The ground-state spin of spins 1 on a 10-site fragment of the face-centred cubic lattice

All 10 sites have spin s = 1. H = Σ J Sᵢ·Sⱼ over 18 bonds:
J = 1 on 1–3, 1–7, 1–8, 2–4, 2–7, 2–9, 3–5, 3–8, 4–6, 4–9, 5–8, 5–10, 6–9, 6–10, 7–8, 7–9, 8–10, 9–10
Without diagonalizing, which total spin from 0 to 10 has the least energy E(S)? M is the total Sᶻ.

Bounds are rounded outwards (lower ones down, upper ones up). Differences and the percentage come from the printed bounds.

Lieb–Mattis fails on the loop 1–3–8–1, with its 3 antiferromagnetic bonds. A best collinear state turns 3, 4, 7, 10 down and frustrates 1–8, 2–9, 5–8, 6–9, for an energy −18 + 2×4 = −10 and |M| = 2.

S(A) sums the spins on the sites A, and a ⊗ b → c gives the sizes of two spins and of their sum. In a coupled state Sᵢ acts as gᵢS(A) (projection theorem), with g = 1 at first. Joining A to B adds the energy K times the product S(A)·S(B), where K = Σ J gᵢgⱼ over the bonds between them:
  Align S(1,5) to 2: g = 1/2.
  Align S(2,6) to 2: g = 1/2.
  Align S(7,10) to 2: g = 1/2.
  S(1,5) with S₈, 2 ⊗ 1 → 2: product (6 − 6 − 2)/2 = −1, K = 2×1×(1/2) = 1, energy −1; g scales by (6 − 1)/6 = 5/6 and 1/6.
  S(2,6) with S₉, 2 ⊗ 1 → 2: product (6 − 6 − 2)/2 = −1, K = 2×1×(1/2) = 1, energy −1; g scales by (6 − 1)/6 = 5/6 and 1/6.
  S(2,6,9) with S₄, 2 ⊗ 1 → 1: product (2 − 6 − 2)/2 = −3, K = 2×1×(5/12) + 1×(1/6) = 1, energy −3; g scales by (6 − 3)/2 = 3/2 and −1/2.
  S(2,4,6,9) with S(7,10), 1 ⊗ 2 → 1: product (2 − 2 − 6)/2 = −3, K = 2×1×(1/2)×(5/8) + 2×1×(1/4)×(1/2) = 0.875, energy −2.625; g scales by (2 − 3)/2 = −1/2 and 3/2.
  S(2,4,6,7,9,10) with S₃, 1 ⊗ 1 → 2: product (6 − 2 − 2)/2 = 1, K = 0, energy 0; g scales by 1/2 and 1/2.
  S(1,5,8) with S(2,3,4,6,7,9,10), 2 ⊗ 2 → 0: product (0 − 6 − 6)/2 = −6, K = 2×1×(5/12)×(1/2) + 2×1×(3/8)×(5/12) + 1×(1/6)×(1/2) + 2×1×(1/6)×(3/8) = 0.9375, energy −5.625.
So min E ≤ −2×1 − 3 − 2.625 − 5.625 = −13.25, with S = 0. A matrix-product state certifies E(0) ≤ −14.27. Any sector with a lower bound above that is out.

Split H − 2.7M into solvable pieces, whose minima add up to a lower bound. M′ is a piece's own M:
  0.2 S₁·S₃ − 0.4M′ is least at 1 ⊗ 1 → 1: 0.2×(−1) − 0.4×1 = −0.6; likewise S₂·S₄, S₃·S₅ and S₄·S₆
  0.15 S₁·S₇ − 0.3M′ is least at 1 ⊗ 1 → 1: 0.15×(−1) − 0.3×1 = −0.45; likewise S₂·S₇, S₅·S₁₀ and S₆·S₁₀
  0.35 S₃·S(1,5) − 0.7M′ is least at 1 ⊗ 2 → 1: 0.35×(−3) − 0.7×1 = −1.75; likewise S₄·S(2,6)
  0.1 S₈·S(3,7,10) is least at 1 ⊗ 3 → 2: 0.1×(−4) = −0.4; likewise S₉·S(4,7,10)
  0.15 S(1,3,8)² − 0.3M′ is least at spin 0: 0.15×0 − 0.3×0 = 0; likewise S(2,4,9)², S(3,5,8)² and S(4,6,9)²
  0.35 S(1,7,8)² − 0.7M′ is least at spin 0: 0.35×0 − 0.7×0 = 0; likewise S(2,7,9)², S(5,8,10)² and S(6,9,10)²
  0.15 S(1,8)·S(3,7) − 0.3M′ is least at 2 ⊗ 2 → 1: 0.15×(−5) − 0.3×1 = −1.05; likewise S(2,9)·S(4,7), S(3,10)·S(5,8) and S(4,10)·S(6,9)
  0.05 S(7,10)·S(8,9) − 0.1M′ is least at 2 ⊗ 2 → 1: 0.05×(−5) − 0.1×1 = −0.35
Bonds in several pieces get their full J: 0.35 + 0.3 + 0.2 + 0.15 = 1 on 1–3; 0.7 + 2×0.15 = 1 on 1–7; 0.7 + 0.3 = 1 on 1–8; 2×0.3 + 2×0.15 + 0.1 = 1 on 3–8; 0.7 + 0.15 + 0.1 + 0.05 = 1 on 7–8 (and bonds equivalent by symmetry). The pieces' fields total 2×0.7 + 0.4 + 3×0.3 = 2.7 on 1, 2, 5, 6; 0.7 + 2×0.4 + 4×0.3 = 2.7 on 3, 4; 2×0.7 + 4×0.3 + 0.1 = 2.7 on 7, 8, 9, 10. Subtract the squares' s(s+1) terms, 12. The sum is −4×0.6 − 4×0.45 − 2×1.75 − 2×0.4 − 4×1.05 − 0.35 − 12 = −25.05, so at M = S, E(S) ≥ −25.05 + 2.7S. That reaches −14.27 at S ≈ 3.99, and excludes S ≥ 4.

A moment bound minimizes ⟨H⟩ requiring only ⟨O†O⟩ ≥ 0 for spin polynomials O of a given degree (at degree 3, scalars and vectors on connected sites), and that S² acts as S(S+1) in the moments used. Optimality adds two facts about a sector's lowest state: ⟨[H, Sᵢ·Sⱼ×Sₖ]⟩ = 0, and ⟨[O, [H, O]]⟩ ≥ 0 for O = Σ c Sᵢ·Sⱼ. Certified bounds on E(S) (costs are for S = 0), with a dash where one wasn't run:
S | multiplets | degree 1 (16 moments, <0.1 s) ≥ | degree 2 (308, 0.2 s) ≥ | + optimality (308, 0.3 s) ≥ | + degree 3 (1762, 3 s) ≥ | trial ≤
0 | 603 | −20.038 | −14.665 | −14.601 | −14.338 | −14.270
1 | 1585 | −20.465 | −14.617 | −14.556 | −14.233 | −14.112
2 | 2025 | −20.262 | −13.911 | – | – | –
3 | 1890 | −19.001 | −12.329 | – | – | –
4 | 1398 | −17.001 | −10.173 | – | – | –
The spins not listed are already excluded.

Degree 1 removes none; degree 2 removes S = 2 and 3; optimality removes none; degree 3 removes S = 1. E(0) is enclosed to 0.068 (0.48% of 14.27). So the ground state has S = 0, and not the collinear 2. The lowest level of another spin lies between −14.233 + 14.27 = 0.037 and −14.112 + 14.338 = 0.226 higher. In H − hM, no higher spin crosses before h = 0.037.

Uncertified, symmetrized ⟨Sᵢ·Sⱼ⟩ at S = 0 in the last relaxation (trial state in brackets), for one bond of each symmetry class: −1.31 (−1.30) on 1–3, −0.90 (−0.90) on 1–7, −0.46 (−0.46) on 1–8, −0.28 (−0.28) on 3–8, −0.78 (−0.76) on 7–8.